Free energy of the Blume–Emery–Griffiths model on the kagome lattice

The infinite kagome lattice has sites A, B and C in each cell (x,y). The bonds are A–B, A–B(−1,0), A–C, A–C(0,−1), B–C, B–C(1,−1) and their translates, where a bare letter means cell 0. Each site has a spin σ = +1, 0 or −1. The Boltzmann weight has a factor 2^(σᵢσⱼ) · (2/3)^(σᵢ²σⱼ²) for each bond and (1/4)^(σᵢ²) for each site. Z sums these weights on a box of N sites with free boundaries. Bound p = lim (ln Z)/N, which is −βf per site.

Bounds are rounded outwards (lower ones down, upper ones up). Gaps and percentages come from the printed numbers.

Give the states +, 0, − independent probabilities (1/8, 3/4, 1/8) on every site. By Gibbs–Bogoliubov, p is at least any state's entropy plus its mean log weight, here 0.7356 + (1/8) ln(2/3) + (1/4) ln(1/4), so p ≥ 0.3383.

Order the sites by y, then x, then letter, and write the weight as a product of one factor W per site, which depends on that site and on a few earlier ones, its shield. Summing over the last site turns its W into a number R(shield), and so on backwards, so each site multiplies Z by between min R and max R. Moving a positive factor from some sites in one W to their translates in another leaves p unchanged, and can make R more even. Each site is numbered 0, and its shield 1, 2, … is the first k of its list.
A: B(−1,0), C(0,−1), C(1,−1), C(−1,0), C(2,−1), C(−2,0), C(3,−1)
B: A, C(1,−1), C(2,−1), C(−1,0), C(3,−1), C(−2,0), C(4,−1)
C: B, A, C(−1,0), C(2,−1), C(−2,0), C(1,−1), C(3,−1)
Shield states are listed up to reversing all spins.

With nothing moved, only the sites that interact with site 0 matter.
A: W = 2^(σ₀σ₁ + σ₀σ₂) · (2/3)^(σ₀²σ₁² + σ₀²σ₂²) · (1/4)^(σ₀²), so R(++) = 4/9 + 1 + 1/36 = 53/36, R(+0) = R(0+) = 1/3 + 1 + 1/12 = 17/12, R(+−) = 2×1/9 + 1 = 11/9, R(00) = 2×1/4 + 1 = 3/2.
B: W = 2^(σ₀σ₁ + σ₀σ₂) · (2/3)^(σ₀²σ₁² + σ₀²σ₂²) · (1/4)^(σ₀²), so R(++) = 4/9 + 1 + 1/36 = 53/36, R(+0) = R(0+) = 1/3 + 1 + 1/12 = 17/12, R(+−) = 2×1/9 + 1 = 11/9, R(00) = 2×1/4 + 1 = 3/2.
C: W = 2^(σ₀σ₁ + σ₀σ₂) · (2/3)^(σ₀²σ₁² + σ₀²σ₂²) · (1/4)^(σ₀²), so R(++) = 4/9 + 1 + 1/36 = 53/36, R(+0) = R(0+) = 1/3 + 1 + 1/12 = 17/12, R(+−) = 2×1/9 + 1 = 11/9, R(00) = 2×1/4 + 1 = 3/2.
Hence 11/9 × 11/9 × 11/9 ≤ e^(3p) ≤ 3/2 × 3/2 × 3/2, and 0.200 ≤ p ≤ 0.406.

At k = 2, move factors from 1 of A to 0 of B; 2 of C to 0 of A; 1 of C to 0 of B; 1,2 of A to 0,2 of B and 1,2 of C to 0,1 of B.
A: W = 2^(σ₀σ₁ + σ₀σ₂) · (2/3)^(σ₀²σ₁² + σ₀²σ₂²) · (1/4)^(σ₀²) · (17/16)^(−σ₀² + σ₁²) · (11/12)^(σ₁σ₂), so R(++) = 0.4074 + 0.9740 + 0.0255 ≈ 1.407, R(+0) = 0.333 + 1.063 + 0.083 = 1.479, R(+−) = 2×0.1212 + 1.1591 ≈ 1.402, R(0+) = 0.314 + 1 + 0.078 = 1.392, R(00) = 2×0.2353 + 1 ≈ 1.471.
B: W = 2^(σ₀σ₁ + σ₀σ₂) · (2/3)^(σ₀²σ₁² + σ₀²σ₂²) · (1/4)^(σ₀²) · (16/17)^(2σ₀²) · (12/11)^(σ₀σ₂) · (11/10)^(σ₀σ₁), so R(++) = 0.472 + 1 + 0.021 = 1.493, R(+0) = 0.325 + 1 + 0.067 = 1.392, R(+−) = 0.099 + 1 + 0.098 = 1.197, R(0+) = 0.322 + 1 + 0.068 = 1.390, R(00) = 2×0.2215 + 1 = 1.443.
C: W = 2^(σ₀σ₁ + σ₀σ₂) · (2/3)^(σ₀²σ₁² + σ₀²σ₂²) · (1/4)^(σ₀²) · (17/16)^(σ₁² + σ₂²) · (10/11)^(σ₁σ₂), so R(++) = 0.456 + 1.026 + 0.029 = 1.511, R(+0) = R(0+) = 0.3542 + 1.0625 + 0.0885 ≈ 1.505, R(+−) = 2×0.138 + 1.242 = 1.518, R(00) = 2×0.250 + 1 = 1.500.
Hence, rounding outwards, 1.392 × 1.196 × 1.500 ≤ e^(3p) ≤ 1.480 × 1.493 × 1.518, and 0.305 ≤ p ≤ 0.404.

At k = 3, move factors from 1 of B to 0 of A; 2 of B to 0 of C; 2 of C to 0 of A; 1 of C to 0 of B; 1,2 of A to 0,2 of B; 1,2 of B to 0,3 of A and 1,2 of C to 0,1 of B.
A: W = 2^(σ₀σ₁ + σ₀σ₂) · (2/3)^(σ₀²σ₁² + σ₀²σ₂²) · (1/4)^(σ₀²) · (23/24)^(σ₀²) · (18/19)^(σ₀²) · (13/14)^(σ₁σ₂) · (19/17)^(σ₀σ₃), so R(+++) = 1.368, R(++0) = 1.327, R(++−) = 0.335 + 0.929 + 0.026 = 1.290, R(+0+) = R(0++) = 1.406, R(+00) = R(0+0) = 1.378, R(+0−) = R(0+−) = 1.355, R(+−+) = R(+−−) = 1.296, R(+−0) = 1.294, R(00+) = 0.254 + 1 + 0.203 = 1.457, R(000) = 1.454.
B: W = 2^(σ₀σ₁ + σ₀σ₂) · (2/3)^(σ₀²σ₁² + σ₀²σ₂²) · (1/4)^(σ₀²) · (24/23)^(σ₁²) · (23/22)^(σ₂²) · (18/19)^(σ₀²) · (14/13)^(σ₀σ₂) · (17/19)^(σ₁σ₂) · (12/11)^(σ₀σ₁), so R(+++) = R(++0) = R(++−) = 0.483 + 0.976 + 0.022 = 1.481, R(+0+) = R(+00) = R(+0−) = 0.359 + 1.043 + 0.076 = 1.478, R(+−+) = R(+−0) = R(+−−) = 0.130 + 1.219 + 0.127 = 1.476, R(0++) = R(0+0) = R(0+−) = 0.356 + 1.045 + 0.077 = 1.478, R(00+) = R(000) = 2×0.237 + 1 = 1.474.
C: W = 2^(σ₀σ₁ + σ₀σ₂) · (2/3)^(σ₀²σ₁² + σ₀²σ₂²) · (1/4)^(σ₀²) · (22/23)^(σ₀²) · (19/18)^(σ₁² + σ₂²) · (11/12)^(σ₁σ₂), so R(+++) = R(++0) = R(++−) = 0.4342 + 1.0213 + 0.0271 ≈ 1.483, R(+−+) = R(+−0) = R(+−−) = 2×0.1292 + 1.2155 ≈ 1.474, R(00+) = R(000) = 2×0.239 + 1 = 1.478, and otherwise R = 1.476.
Hence, rounding outwards, 1.289 × 1.473 × 1.473 ≤ e^(3p) ≤ 1.457 × 1.481 × 1.483, and 0.342 ≤ p ≤ 0.388.

Next, arbitrary moved factors are optimized for each side separately, the lower one by a local search. The upper bound is then the Markov entropy decomposition, which replaces the entropy per site by that of a site given its shield. Gaps are relative to Δ = p + 0.1860, the gain over uniformly random states, which is 0.561 at the midpoint of the best bounds.
k | shield states | p ≥ | p ≤ | gap/Δ | time
2 | 15 | 0.363 | 0.386 | 4.1% | 0.1 s
3 | 42 | 0.3738 | 0.3752 | 0.25% | 0.1 s
4 | 123 | 0.37415 | 0.37485 | 0.12% | 0.2 s
5 | 366 | 0.37443 | 0.37458 | 0.027% | 0.4 s
6 | 1,095 | 0.374489 | 0.374514 | 0.0045% | 3 s
7 | 3,282 | 0.3744996 | 0.3745029 | 0.00059% | 37 s

Adding C(1,−1) for A, C(2,−1) for B and C(−1,0) for C at k = 3 divides the gap by 16, while adding C(−1,0) for A, C(−1,0) for B and C(2,−1) for C at k = 4 removes 50% of it. The Bethe approximation, 0.3719, lies 0.46% of Δ below the best lower bound. At k = 5, the upper bound is 0.406 with nothing moved, 0.3994 with one-site factors, 0.37471 with pairs and 0.37458 with triples, as with all factors.

The local distribution that attains the k = 7 upper bound has, uncertified, ⟨σᵢσⱼ⟩ = 0.053, ⟨σᵢ²σⱼ²⟩ = 0.082 and ⟨σᵢ²⟩ = 0.295, against 0, 0.063 and 0.250 in the product state. With the weight (1/4)^(σᵢ²) changed to w^(σᵢ²), w = 50/201 gives p ≤ 0.3730353 and w = 201/800 gives p ≤ 0.3759752. As p is convex in ln w, with slope ⟨σᵢ²⟩, chords to p ≥ 0.3744996 prove 0.2935 ≤ ⟨σᵢ²⟩ ≤ 0.2959, averaged over sites.